The second [3,1]D level of four electrons on a many-valley donor of charge 4, by projecting the repulsion

In an isotropic effective-mass model, four electrons with spin and valley labels are bound to a fixed charge Z = 4. In the continuum and in effective hartree, H = Σᵢ(pᵢ²/2 − 4/rᵢ) + Σᵢ<ⱼ 1/rᵢⱼ. The sector [3,1]D has an orbital function of Young symmetry [3,1] (three electrons can share an orbital, but not four), L = 2 and even parity, with multiplets at E₁ ≤ E₂ ≤ …. Enclose E₂.

Bounds and ranges are rounded outwards (lower ends down, upper ends up), with the blocks' levels rounded down. The shares kept and each step's gap come from the printed numbers.

Without repulsion the orbitals lie at −8/n², and [3,1]D begins with 1s³3d at −24.889; 1s³4d at −24.5; 1s³5d at −24.32. So E₂ ≥ −24.5. As Z → ∞ the second level becomes 1s³4d. The hydrogenic Slater integrals of 1s³4d, in units of Z, are F⁰ = 5/8 for 1s²; F⁰ = 121973/1953125, G² = 32192/48828125 for 1s4d.

For a projector P on pair functions, Cauchy–Schwarz gives 1/r₁₂ ≥ P(P r₁₂ P)⁻¹P (Bazley). With a single function this replaces ⟨1/r₁₂⟩ by 1/⟨r₁₂⟩. At Z = 4 the six pairs of 1s³4d [3,1]D are:
pair | number | ⟨1/r₁₂⟩ | ⟨r₁₂⟩ | share kept
1s² [2]S | 3 | F⁰ = 2.500 | 0.5469 | 73%
1s4d [1,1]D | 2 | F⁰ − G²/5 = 0.2493 | 5.266 | 76%
1s4d [2]D | 1 | F⁰ + G²/5 = 0.2503 | 5.265 | 76%
Summed over pairs, that keeps 6.06 of a repulsion of 8.25.

Let P cover all pairs from 1s, 3d–4d, so that an electron outside this set feels no repulsion. Lower all omitted orbitals of each l to the first of them, written for instance ≥5d (Fox). This comparison Hamiltonian splits into blocks. The inner block, with all four in the set, has 62 states, starting at −18.529 and −18.099. The others have infinitely degenerate levels. Here are the lowest few, one for each symmetry of the core, which is named by its largest component:
1s³ [3]S + ≥5d: −18.515 − 8/25 ≥ −18.835
1s² [2]S + ≥2p, ≥2p: −14.172 − 8/4 − 8/4 ≥ −18.172
1s²4d [2,1]D + ≥2s: −14.396 − 8/4 ≥ −16.396
1s²4d [3]D + ≥2s: −14.396 − 8/4 ≥ −16.396
The first undercuts −18.099, so E₂ ≥ −18.835.

Next we add hydrogenic shells or compact orbitals r^(l+j) exp(−8r), j = 0, 1, …, whose one-electron levels are also replaced by lower bounds. Compact (1,1) means one s and one p in all. At each step E₂ lies above the lesser of the two block columns, and below full CI in the same orbitals, all verified in interval arithmetic. Gaps are relative to 7.179, the best CI energy's rise above −24.5, and times leave out the integrals and the other moves.
step | added | states | inner block's second level | lowest other block | CI | gap | seconds | other moves tried, and their gaps
1 | 1s, 3d–4d | 62 | −18.099 | [3]S + ≥5d at −18.835 | −15.812 | 42% | 0.2 | –
2 | compact (1,1) | 159 | −17.478 | [3]S + ≥5d at −18.209 | −16.096 | 29% | 0.1 | 5d–6d: 30%
3 | 5d–6d | 1117 | −17.902 | [3]S + ≥7d at −18.053 | −16.789 | 18% | 0.3 | compact (2,2,1): 20%
4 | compact (2,2,1) | 3603 | −17.574 | [2]S + ≥2p, ≥2p at −17.740 | −17.106 | 8.8% | 0.8 | 7d–8d: 16%
5 | compact (3,3,2,1) | 12709 | −17.449 | [2]S + ≥2p, ≥2p at −17.704 | −17.237 | 6.5% | 4.3 | 2p, 7d–8d: 7.3%
6 | 2p, 7d–8d | 32207 | −17.465 | [3]S + ≥9d at −17.533 | −17.262 | 3.8% | 9.6 | –
7 | compact (5,4,3,2) | 78037 | −17.416 | [3]S + ≥9d at −17.484 | −17.321 | 2.3% | 20 | 9d: 3.5%
Step 3 moves the limiting block's ≥5d to ≥7d, worth 8(1/25 − 1/49) = 0.157, and the bound, now set by [3]S + ≥7d, gains 0.156. Step 6 moves the limiting block's ≥2p to ≥3p for two electrons, worth 8(1/4 − 1/9 + 1/4 − 1/9) = 2.22, and the bound, now set by [3]S + ≥9d, gains 0.171. The block [3]S + ≥9d still limits the last step. Further shells weren't added, within the limits set on the ladder. Thus −17.484 ≤ E₂ ≤ −17.321, from step 7.

These diagnostics are uncertified, and use unrounded values. The last CI state's repulsion of 6.14 comes mainly from the pair symmetries below. The fourth column is the share that the projection misses in each step's own CI state, or a dash if that has no such pairs. The last is how far the second inner level, whichever state that then is, falls if this symmetry's repulsion is dropped.
symmetry | pairs | repulsion | missed at steps 1–7 | fall
[2]S | 2.99 | 5.92 | 27%, 6.7%, 6.7%, 2.7%, 1.8%, 1.8%, 1.4% | 6.62
[1,1]D | 2.00 | 0.134 | 19%, 19%, 1.1%, 1.1%, 1.1%, 0.19%, 0.20% | 0.254
[2]D | 1.00 | 0.0677 | 19%, 20%, 1.1%, 1.2%, 1.2%, 0.24%, 0.23% | 0.0954
[2]P° | 0.01 | 0.0135 | –, 21%, 21%, 7.1%, 3.5%, 3.4%, 2.7% | 0.0155
In all 0.083 is missed, 99% of it in [2]S pairs, against a last gap of 0.163 that includes a drop of 0.068 to the block [3]S + ≥9d. Traces aside, the CI state (in brackets, the inner block's) has 2.993 (2.994) s, 0.006 (0.006) p and 1.000 (1.000) d electrons, and in unscreened orbitals it includes 44% (42%) 1s³7d, 23% (24%) 1s³6d, 11% (10%) 1s³4d and 10% (12%) 1s³8d.

The [3,1]D continuum starts at the lowest [3]S level of three electrons, which a separate calculation puts in [−17.30, −17.29]. So E₂ is bound by 0.02 to 0.20. Step 7's other eigenvalues put E₁ in [−17.484, −17.345]. With the inner block's next level in place of its second, the best step gives only E₃ ≥ −17.484, which proves no gap above E₂.

Beyond first order, Δ = E₂ + (49/32)Z² − 2.06222Z lies in [−1.233, −1.069]. Projection and CI at other charges give:
Z = 6 (1s, 3d–6d + 14 compact): E₂ in [−44.075, −43.825], Δ in [−1.324, −1.073]
Z = 10 (1s, 3d–6d + 14 compact): E₂ in [−133.910, −133.566], Δ in [−1.408, −1.063]